Two bosons in a triple well, in one dimension

Two bosons (ħ = m = 1) move in the continuum on the whole line, in the potential v(x) = −3.5 exp(−(x + 2.5)²) − 3 exp(−x²) − 3.5 exp(−(x − 2.5)²). They have the softened dipolar repulsion w(r) = 2/(r² + 0.5625)^(3/2). E is the lowest level, and E′ the second level.

Bounds, including those on v, orbital energies and Onsager's cost, are rounded outwards (lower ones down, upper ones up). Tabulated gaps come from the printed numbers.

Cutting the line at ±7 with Neumann conditions can only lower E, and v ≥ −0.001 outside. With one or two particles out there, their repulsion dropped and the rest bounded as below, the energy is at least −2.456 − 0.001 = −2.457 or −2 × 0.001 = −0.002. So a lower bound for |x| < 7 holds on the whole line, up to −2.457.

Inside the cuts, orbitals 1 to 3 have energies of at least −2.4556, −2.4183, −2.0167. Dropping w gives E ≥ −2 × 2.4556 = −4.9112.

Onsager: w is positive definite, so the two particles with countercharges 0.4, 0.4 and 0.4 at −2.5, 0 and 2.5 have energy ≥ 0, self-terms included. In place of their repulsion, v gains 0.4w(|x + 2.5|) + 0.4w(|x|) + 0.4w(|x − 2.5|), at a cost of ½(2 + 0.4² + 0.4² + 0.4²)w(0) + 0.32w(2.5) + 0.16w(5) ≤ 5.917. The new levels inside the cuts give E ≥ −2 × 1.196 − 5.917 = −8.309, worse than dropping w.

A preliminary trial state gives E ≤ −4.84. Bazley's inequality w ≥ P[P(w + c)⁻¹P]⁻¹P − c holds for any projection P and shift c > 0. If P keeps the orbital products with energy under the cutoff −4.84 + c, all others stay at or above −4.84, and a finite matrix gives the bound. For the orbitals (1,1) alone, ⟨w⟩ ≈ 1.111 would become 1/0.4928 − 1.5 ≈ 0.529 at c = 1.5. The cutoff −3.34 keeps seven states and gives −4.843. The final trial state's main configurations in the first eight orbitals have these uncertified weights.
orbitals | energy | in that matrix's lowest state | in the final trial state
(1,1) | −2 × 2.4556 = −4.9112 | 0.5321 | 0.5309
(2,2) | −2 × 2.4183 = −4.8366 | 0.4557 | 0.4566
(1,3) | −2.4556 − 2.0167 = −4.4723 | 0.0114 | 0.0116
(3,3) | −2 × 2.0167 = −4.0334 | 0.0008 | 0.0008
all others | – | under 0.0005 | 0.0001

Rayleigh–Ritz with walls at ±7 gives upper bounds, and gaps are relative to w's effect, 0.0684.
c | cutoff | Neumann states | lower | upper | gap | time
1.5 | −3.34 | 7 | −4.84297 | −4.84221 | 1.1% | 30 ms
3 | −1.84 | 20 | −4.84285 | −4.84272 | 0.19% | 30 ms
5 | 0.16 | 49 | −4.8428379 | −4.8428336 | 0.0063% | 30 ms
At the fixed cutoff −1.84, c = 0.15 gives −4.843213, c = 1.5 gives −4.842915, c = 3 gives −4.842847 and c = 3.3 gives only the omitted states' −1.84 − 3.3 = −5.14. Altogether −4.8428379 ≤ E ≤ −4.8428336. Even without w, the enclosures of the orbital energies would leave a gap of 1.3×10⁻⁶.

The same method encloses the other states.
state | bound without w (inside the cuts) | main orbitals and weight | lower | upper | minus E
second level | −4.8739 | (2,3), 78% | −4.3015022 | −4.3014935 | [0.5413314, 0.5413444]
third level | −4.8366 | (1,3), 63% | −4.265305 | −4.265293 | [0.5775286, 0.5775449]

Other repulsions give:
w | E | E′ − E
0.2/(r² + 0.5625)^(3/2) | [−4.87775, −4.87774] | [0.21234, 0.21236]
0.5/(r² + 0.5625)^(3/2) | [−4.86805, −4.86804] | [0.36919, 0.36921]
1/(r² + 0.5625)^(3/2) | [−4.85816, −4.85815] | [0.45467, 0.45470]
3/(r² + 0.5625)^(3/2) | [−4.82948, −4.82947] | [0.60640, 0.60642]